Proving Temple's hypothesis for ¹Σ⁺, ³Σ⁺ and ³Π in Be₂Li⁹⁺ (line, R = 1.25 bohr)

Two electrons move in the continuum around fixed nuclei: Be(1), Be(2) and Li lie on a line in that order, with spacing R, where R = 1.25. In atomic units Ĥ = h₁ + h₂ + 1/r₁₂, with h = −∇²/2 − 4/r_Be(1) − 4/r_Be(2) − 3/r_Li. Energies omit the nuclear repulsion, 12/1.25 + 16/1.25 + 12/2.5 = 27.2. The point group is C∞v, of whose rotations about the z axis only multiples of 45° are used to sort the states. In each of the sectors ¹Σ⁺ (totally symmetric), ³Σ⁺ and ³Π (transforming like x), the levels are E₀ ≤ E₁ ≤ …, with each multiplet counted once. How much repulsion must a bound on E₁ keep for Temple's inequality to bound E₀?

Bounds are rounded outwards (lower ones and ρ down, upper ones up). Gaps and widths come from the printed numbers, and the gaps are rounded up.

For a normalized ψ of K symmetrized correlated Gaussians, λ = ⟨Ĥ⟩ is an upper bound and r = (Ĥ − λ)ψ is the residual. If λ < ρ ≤ E₁, then (Ĥ − E₀)(Ĥ − ρ) ≥ 0, which gives Temple's E₀ ≥ λ − ‖r‖²/(ρ − λ). Even with half its kinetic energy, h is certified to stay above −26. So with T the electrons' kinetic energy and any s > 0, Ĥ + c ≥ (T + s)/2 for c = 52 + s/2. Dividing the product by Ĥ + c discounts the residual's short wavelengths, and gives the weighted bound E₀ ≥ λ − μ(ρ + c)/(ρ − λ) for a certified μ ≥ 2⟨r|(T + s)⁻¹|r⟩. Both norms are rounded up far enough to cover the rounding of λ.

The states of h below −2.94 are counted by the eigenvalues above 1 of its Birman–Schwinger kernel. Expanding that in 1950 Sturmians, with a bound on the rest, shows that eigenvalue number 27 is at most 0.99, so there are only 26: 10×σ + 5×π + 2×δ + φ. Gaussian orbitals |i⟩ approximate those, and 4×σ + 3×π more, marked °, allow for correlation. Bounds on their residuals prove h ≥ Σ eᵢ|i⟩⟨i| − 2.94(1 − P), where P projects on all 36. These are the main ones used below, with their radius about the centre of charge, their mean inverse distance from each kind of centre (which shows where they sit) and their e:

orbital | √⟨r²⟩ | ⟨1/r_Be(1)⟩ | ⟨1/r_Be(2)⟩ | ⟨1/r_Li⟩ | e
1σ | 0.514 | 0.99 | 3.77 | 0.78 | −13.720
2σ | 1.14 | 3.80 | 1.10 | 0.45 | −12.358
3σ | 1.35 | 0.46 | 0.96 | 2.93 | −9.365
1π | 1.06 | 0.83 | 1.20 | 0.65 | −6.862
4σ | 1.1 | 1.34 | 1.38 | 0.71 | −6.499
5σ | 1.3 | 0.62 | 1.18 | 1.02 | −5.794
2π | 1.4 | 0.91 | 0.82 | 0.70 | −5.501
6σ | 1.9 | 1.11 | 0.67 | 0.48 | −4.931
3π | 1.8 | 0.64 | 0.80 | 0.77 | −4.353
7σ | 2.1 | 0.44 | 0.67 | 0.95 | −4.327
5π | 2.5 | 0.55 | 0.54 | 0.46 | −3.216
11σ° | 1.6 | 2.54 | 1.31 | 0.62 | −2.601
13σ° | 1.6 | 0.92 | 2.24 | 0.89 | −1.232

Without repulsion a configuration has its bare energy, the sum of its e. A state with an electron outside P is only known to lie above −13.720 − 2.94 = −16.660, a ceiling on every bound from these orbitals. Bazley's projection restores part of the repulsion: by Cauchy–Schwarz, 1/r₁₂ is at least the operator that is (Q r₁₂ Q)⁻¹ on a set Q of configurations and 0 elsewhere, so that replacement lowers every level. A bound is set either by an eigenvalue of the matrix inside Q or by something left outside. Q starts from the lowest two configurations. Each later step adds the lowest one outside if that holds the bound down, and otherwise the one that gains most at that step. The first few give a certificate: with their bare energies D on a diagonal and a rounded matrix M ≥ Q r₁₂ Q, completing squares in D + M⁻¹ − x leaves as many negative ones as there are eigenvalues below x. That is done with the exact M⁻¹ and shown rounded, without terms under 0.0005, and rounding M and x can leave it a little below the table's row for the same configurations. The conclusions use each table's last row, and not these short certificates. Each table also shows how far below λ the two bounds on E₀ fall with that ρ, rounded up.

¹Σ⁺ has 14·15/2 (σ⊗σ) + 8·9/2 (π⊗π) + 2·3/2 (δ⊗δ) + 1·2/2 (φ⊗φ) = 145 configurations. With K = 256 (50 s), λ = −25.603812, ‖r‖² = 2.16, s = 10, c = 57 and μ = 2.30×10⁻⁵.

added to Q | its bare energy | ρ set by | ρ | ρ − λ | Temple gap | weighted gap
nothing |  | 1σ 2σ | −26.078 | −0.474188 | no bound | no bound
(1σ)² | −13.720 − 13.720 = −27.440 | Q's matrix | −25.858 | −0.254188 | no bound | no bound
1σ 2σ | −13.720 − 12.358 = −26.078 | Q's matrix | −24.950 | 0.653812 | 3.31 | 0.001128
1σ 4σ | −13.720 − 6.499 = −20.219 | Q's matrix | −24.905 | 0.698812 | 3.10 | 0.001057
1σ 6σ | −13.720 − 4.931 = −18.651 | Q's matrix | −24.893 | 0.710812 | 3.04 | 0.001039
1σ 11σ° | −13.720 − 2.601 = −16.321 | Q's matrix | −24.881 | 0.722812 | 2.99 | 0.001023
1σ 13σ° | −13.720 − 1.232 = −14.952 | Q's matrix | −24.872 | 0.731812 | 2.96 | 0.001010
all 145 |  | Q's matrix | −24.732 | 0.871812 | 2.48 | 0.000852

In this order it takes two configurations to lift ρ above λ. For the first three, with x = −24.907:

rows of M | rows of M⁻¹, to four decimals | diagonal of D + M⁻¹ − x
0.633  −0.223  −0.048 | 1.7215  0.3717  0.1420 | −0.8115
−0.223  1.102  −0.181 | 0.3717  1.0140  0.1907 | −0.1570
−0.048  −0.181  1.056 | 0.1420  0.1907  0.9861 | 5.6741

The quadratic form is about 5.674(v₃ + 0.025v₁ + 0.034v₂)² − 0.815(v₁ − 0.450v₂)² + 0.0017v₂². Outside Q nothing is below (2σ)² at −24.716, so E₁ ≥ −24.907, against the table's −24.905.

³Σ⁺ has 14·13/2 (σ⊗σ) + 8·7/2 (π⊗π) + 2·1/2 (δ⊗δ) = 120 configurations. With K = 256 (50 s), λ = −25.2122189, ‖r‖² = 1.33, s = 10, c = 57 and μ = 6.70×10⁻⁶.

added to Q | its bare energy | ρ set by | ρ | ρ − λ | Temple gap | weighted gap
nothing |  | 1σ 3σ | −23.085 | 2.1272189 | 0.626 | 0.0001069
1σ 2σ | −13.720 − 12.358 = −26.078 | 1σ 3σ | −23.085 | 2.1272189 | 0.626 | 0.0001069
1σ 3σ | −13.720 − 9.365 = −23.085 | Q's matrix | −22.352 | 2.8602189 | 0.465 | 0.0000812
2σ 3σ | −12.358 − 9.365 = −21.723 | Q's matrix | −22.341 | 2.8712189 | 0.464 | 0.0000809
1σ 7σ | −13.720 − 4.327 = −18.047 | Q's matrix | −22.332 | 2.8802189 | 0.462 | 0.0000807
3σ 4σ | −9.365 − 6.499 = −15.864 | Q's matrix | −22.325 | 2.8872189 | 0.461 | 0.0000805
1σ 5σ | −13.720 − 5.794 = −19.514 | Q's matrix | −22.320 | 2.8922189 | 0.460 | 0.0000804
all 120 |  | Q's matrix | −22.296 | 2.9162189 | 0.457 | 0.0000798

Dropping the repulsion already gives ρ > λ. For the first three, with x = −22.342:

rows of M | rows of M⁻¹, to four decimals | diagonal of D + M⁻¹ − x
1.310  −0.019  0.150 | 0.7691  0.0006  −0.0502 | −2.9669
−0.019  1.364  −0.276 | 0.0006  0.7514  0.0904 | 0.0084
0.150  −0.276  2.294 | −0.0502  0.0904  0.4501 | 1.0691

The quadratic form is about −2.967(v₁ + 0.017v₃)² + 1.070(v₃ + 0.084v₂)² + 0.0008v₂². Outside Q nothing is below 1σ 4σ at −20.219, so E₁ ≥ −22.342, against the table's −22.341.

³Π has 14·8 (σ⊗π) + 8·2 (π⊗δ) + 2·1 (δ⊗φ) = 130 configurations. With K = 256 (75 s), λ = −19.55847, ‖r‖² = 1.86, s = 10, c = 57 and μ = 0.000131. This ψ also reaches ³Φ, which Bazley's bound puts above −16.660.

added to Q | its bare energy | ρ set by | ρ | ρ − λ | Temple gap | weighted gap
nothing |  | 1σ 2π | −19.221 | 0.33747 | 5.52 | 0.01467
1σ 1π | −13.720 − 6.862 = −20.582 | 1σ 2π | −19.221 | 0.33747 | 5.52 | 0.01467
1σ 2π | −13.720 − 5.501 = −19.221 | 2σ 1π | −19.220 | 0.33847 | 5.50 | 0.01463
2σ 1π | −12.358 − 6.862 = −19.220 | Q's matrix | −18.568 | 0.99047 | 1.88 | 0.00509
1σ 5π | −13.720 − 3.216 = −16.936 | Q's matrix | −18.559 | 0.99947 | 1.87 | 0.00504
2σ 2π | −12.358 − 5.501 = −17.859 | Q's matrix | −18.550 | 1.00847 | 1.85 | 0.00500
2σ 3π | −12.358 − 4.353 = −16.711 | Q's matrix | −18.544 | 1.01447 | 1.84 | 0.00497
all 130 |  | Q's matrix | −18.519 | 1.03947 | 1.79 | 0.00485

Dropping the repulsion already gives ρ > λ. For the first three, with x = −18.569:

rows of M | rows of M⁻¹, to four decimals | diagonal of D + M⁻¹ − x
1.143  −0.067  −0.084 | 0.8816  0.0447  0.0556 | −1.1314
−0.067  1.446  −0.101 | 0.0447  0.6973  0.0525 | 0.0453
−0.084  −0.101  1.413 | 0.0556  0.0525  0.7148 | 0.0638

The quadratic form is about −1.131(v₁ − 0.040v₂ − 0.049v₃)² + 0.0665(v₃ + 0.822v₂)² + 0.0021v₂². Outside Q nothing is below 1σ 3π at −18.073, so E₁ ≥ −18.569, against the table's −18.568.

Below, E₀ is enclosed by λ and the smallest gap. Separate Ritz calculations bound E₁ from above. The width of E₀'s enclosure is given relative to the ionization energy (the ion's ground energy, from a separate trial function, less this level's upper bound: −13.685 + 25.603 = 11.918 for ¹Σ⁺, −13.685 + 25.212 = 11.527 for ³Σ⁺, −13.685 + 19.558 = 5.873 for ³Π).

sector | leading configurations of E₀ → E₁ (uncertified) | E₀ | width | E₁ | E₁ − E₀
¹Σ⁺ | (1σ)² (64%) → 1σ 2σ (62%) | [−25.604664, −25.603812] | 0.0071% | [−24.732, −24.502] | [0.871, 1.103]
³Σ⁺ | 1σ 2σ (over 99%) → 1σ 3σ (98%) | [−25.2122987, −25.2122189] | 0.00069% | [−22.296, −22.236] | [2.916, 2.977]
³Π | 1σ 1π (98%) → 2σ 1π (51%) | [−19.56332, −19.55847] | 0.083% | [−18.519, −18.476] | [1.039, 1.088]

The second Ritz value of ψ's Gaussians, −22.221 in ³Σ⁺ and −18.422 in ³Π, is above E₁ and would be a false ρ. The lowest triplet is ³Σ⁺, as the same methods give ³Π ≥ −19.56332, ³Δ ≥ −17.482 and at least −16.660 in every other sector.